The total spin of the ground state of a Heisenberg magnet on a trigonal bipyramid

Site i has spin sᵢ and spin vector Sᵢ (ħ = 1). How large can the total spin of a ground state be, and how much does a larger spin cost?
  (a) H = 2S₁·S₂ + S₁·S₃ + 2S₁·S₄ + S₁·S₅ + 2S₂·S₃ + S₂·S₄ + S₂·S₅ + 2S₃·S₄ + S₃·S₅, with all spins 3/2
  (b) H = S₁·S₂ + S₁·S₃ + S₁·S₄ + S₁·S₅ + S₂·S₃ + S₂·S₄ + S₂·S₅ + S₃·S₄ + S₃·S₅, with spin 1/2 on sites 1, 2 and 3; 3/2 on sites 4 and 5

Bounds are rounded outwards (lower ones down, upper ones up). Percentages come from the rounded numbers as printed.

(a) First take the state with
  S₂ + S₄ + S₅ (spin 9/2) and S₁ + S₃ (spin 3) coupled to spin 3/2 up, with scalar product −33/2 and ⟨S₁ᶻ⟩ = ⟨S₃ᶻ⟩ = −9/10, ⟨S₂ᶻ⟩ = ⟨S₄ᶻ⟩ = ⟨S₅ᶻ⟩ = 11/10
In a group of sites at its largest spin p, Sᵢ acts as sᵢ/p times the group's spin, and an inner bond gives sᵢsⱼ. The moments follow from a rule: if spins p and q are coupled to total spin S with Sᶻ = S, the first has the mean z component [S(S+1) + p(p+1) − q(q+1)]/(2S + 2). This gives ⟨H⟩ = 2·(−11/4) + 9/4 + 2·(−11/4) − 11/4 + 2·(−11/4) + 9/4 + 9/4 + 2·(−11/4) − 11/4 = −83/4 = −20.75.

Over all pairs of a group with total spin S, Σ Sᵢ·Sⱼ = [S(S+1) − Σ sᵢ(sᵢ+1)]/2. Two groups of sites whose spins add up to p and q have, at total spin S, a scalar product of at least [S(S+1) − p(p+1) − q(q+1)]/2. When a block's field μ equals one of its allowed values of S, S(S+1)/2 − μS is least there. A multiplet of spin 5/2 or more has a member with Σᵢ Sᵢᶻ ≥ 5/2. On it, write H as the sum of the left sides in
  (1/2)[S₁·(S₄ + S₅) − (5/2)(S₁ + S₄ + S₅)ᶻ] ≥ (1/2)[(35/4 − 15/4 − 12)/2 − 25/4] = −39/8
  (1/2)[S₃·(S₄ + S₅) − (5/2)(S₃ + S₄ + S₅)ᶻ] ≥ −39/8
  (1/2)[(S₁ + S₃)·(S₂ + S₄) − (S₁ + S₂ + S₃ + S₄)ᶻ] ≥ (1/2)[(2 − 2·12)/2 − 1] = −6
  S₁·S₂ + S₁·S₃ + S₁·S₄ + S₂·S₃ + S₂·S₄ + S₃·S₄ − 2(S₁ + S₂ + S₃ + S₄)ᶻ ≥ (6 − 4·(15/4))/2 − 4 = −17/2
  (1/2)[S₁·S₂ + S₁·S₅ + S₂·S₅ − (5/2)(S₁ + S₂ + S₅)ᶻ] ≥ (1/2)[(35/4 − 3·(15/4))/2 − 25/4] = −15/4
  (1/2)[S₂·S₃ + S₂·S₅ + S₃·S₅ − (5/2)(S₂ + S₃ + S₅)ᶻ] ≥ −15/4
  5Σᵢ Sᵢᶻ ≥ 25/2
The shared terms add up: 1/2 + 1/2 + 1 = 2 for S₁·S₄, S₃·S₄; 1/2 + 1/2 = 1 for S₁·S₅, S₃·S₅, S₂·S₅; −(1/2)·(5/2) − 1/2 − 1·2 − (1/2)·(5/2) + 5 = 0 for S₁ᶻ, S₃ᶻ; −(1/2)·(5/2) − (1/2)·(5/2) − 1/2 − 1·2 + 5 = 0 for S₄ᶻ; −(1/2)·(5/2) − (1/2)·(5/2) − (1/2)·(5/2) − (1/2)·(5/2) + 5 = 0 for S₅ᶻ; 1/2 + 1 + 1/2 = 2 for S₁·S₂, S₂·S₃; −1/2 − 1·2 − (1/2)·(5/2) − (1/2)·(5/2) + 5 = 0 for S₂ᶻ. So its energy is at least −77/4 = −19.25.

Every ground state therefore has spin at most 3/2, and reaching spin 5/2 costs at least −77/4 + 83/4 = 3/2 = 1.5. Numerically (uncertified) the two energies are −21.103 and −17.390, so that is 40% of the true cost.

(b) First take the state with
  S₄ + S₅ (spin 3) and S₁ + S₂ + S₃ (spin 3/2) coupled to spin 3/2 up, with scalar product −6 and ⟨S₁ᶻ⟩ = ⟨S₂ᶻ⟩ = ⟨S₃ᶻ⟩ = −3/10, ⟨S₄ᶻ⟩ = ⟨S₅ᶻ⟩ = 6/5
This gives ⟨H⟩ = 1/4 + 1/4 − 1 − 1 + 1/4 − 1 − 1 − 1 − 1 = −21/4 = −5.25.

A multiplet of spin 5/2 or more has a member with Σᵢ Sᵢᶻ ≥ 5/2. On it, write H as the sum of the left sides in
  (1/22)[S₁·(S₄ + S₅) − (7/2)(S₁ + S₄ + S₅)ᶻ] ≥ (1/22)[(63/4 − 3/4 − 12)/2 − 49/4] = −43/88
  (1/22)[S₂·(S₄ + S₅) − (7/2)(S₂ + S₄ + S₅)ᶻ] ≥ −43/88
  (1/22)[S₃·(S₄ + S₅) − (7/2)(S₃ + S₄ + S₅)ᶻ] ≥ −43/88
  (5/22)[(S₁ + S₂)·(S₄ + S₅) − 3(S₁ + S₂ + S₄ + S₅)ᶻ] ≥ (5/22)[(12 − 2 − 12)/2 − 9] = −25/11
  (5/22)[(S₁ + S₃)·(S₄ + S₅) − 3(S₁ + S₃ + S₄ + S₅)ᶻ] ≥ −25/11
  (5/22)[(S₂ + S₃)·(S₄ + S₅) − 3(S₂ + S₃ + S₄ + S₅)ᶻ] ≥ −25/11
  (1/2)[S₁·S₂ + S₁·S₃ + S₁·S₄ + S₂·S₃ + S₂·S₄ + S₃·S₄ − 2(S₁ + S₂ + S₃ + S₄)ᶻ] ≥ (1/2)[(6 − 3·(3/4) − 15/4)/2 − 4] = −2
  (1/2)[S₁·S₂ + S₁·S₃ + S₁·S₅ + S₂·S₃ + S₂·S₅ + S₃·S₅ − 2(S₁ + S₂ + S₃ + S₅)ᶻ] ≥ −2
  (155/44)Σᵢ Sᵢᶻ ≥ 775/88
Here 1/22 + 5/22 + 5/22 + 1/2 = 1 for S₁·S₄, S₁·S₅, S₂·S₄, S₂·S₅, S₃·S₄, S₃·S₅; −(1/22)·(7/2) − (5/22)·3 − (5/22)·3 − (1/2)·2 − (1/2)·2 + 155/44 = 0 for S₁ᶻ, S₂ᶻ, S₃ᶻ; −(1/22)·(7/2) − (1/22)·(7/2) − (1/22)·(7/2) − (5/22)·3 − (5/22)·3 − (5/22)·3 − (1/2)·2 + 155/44 = 0 for S₄ᶻ, S₅ᶻ; 1/2 + 1/2 = 1 for S₁·S₂, S₁·S₃, S₂·S₃. So its energy is at least −153/44 ≥ −3.4773.

Every ground state therefore has spin at most 3/2, and reaching spin 5/2 costs at least −153/44 + 21/4 = 39/22 ≥ 1.7727. Numerically the two energies are −5.250 and −2.750, so that is 71% of the true cost.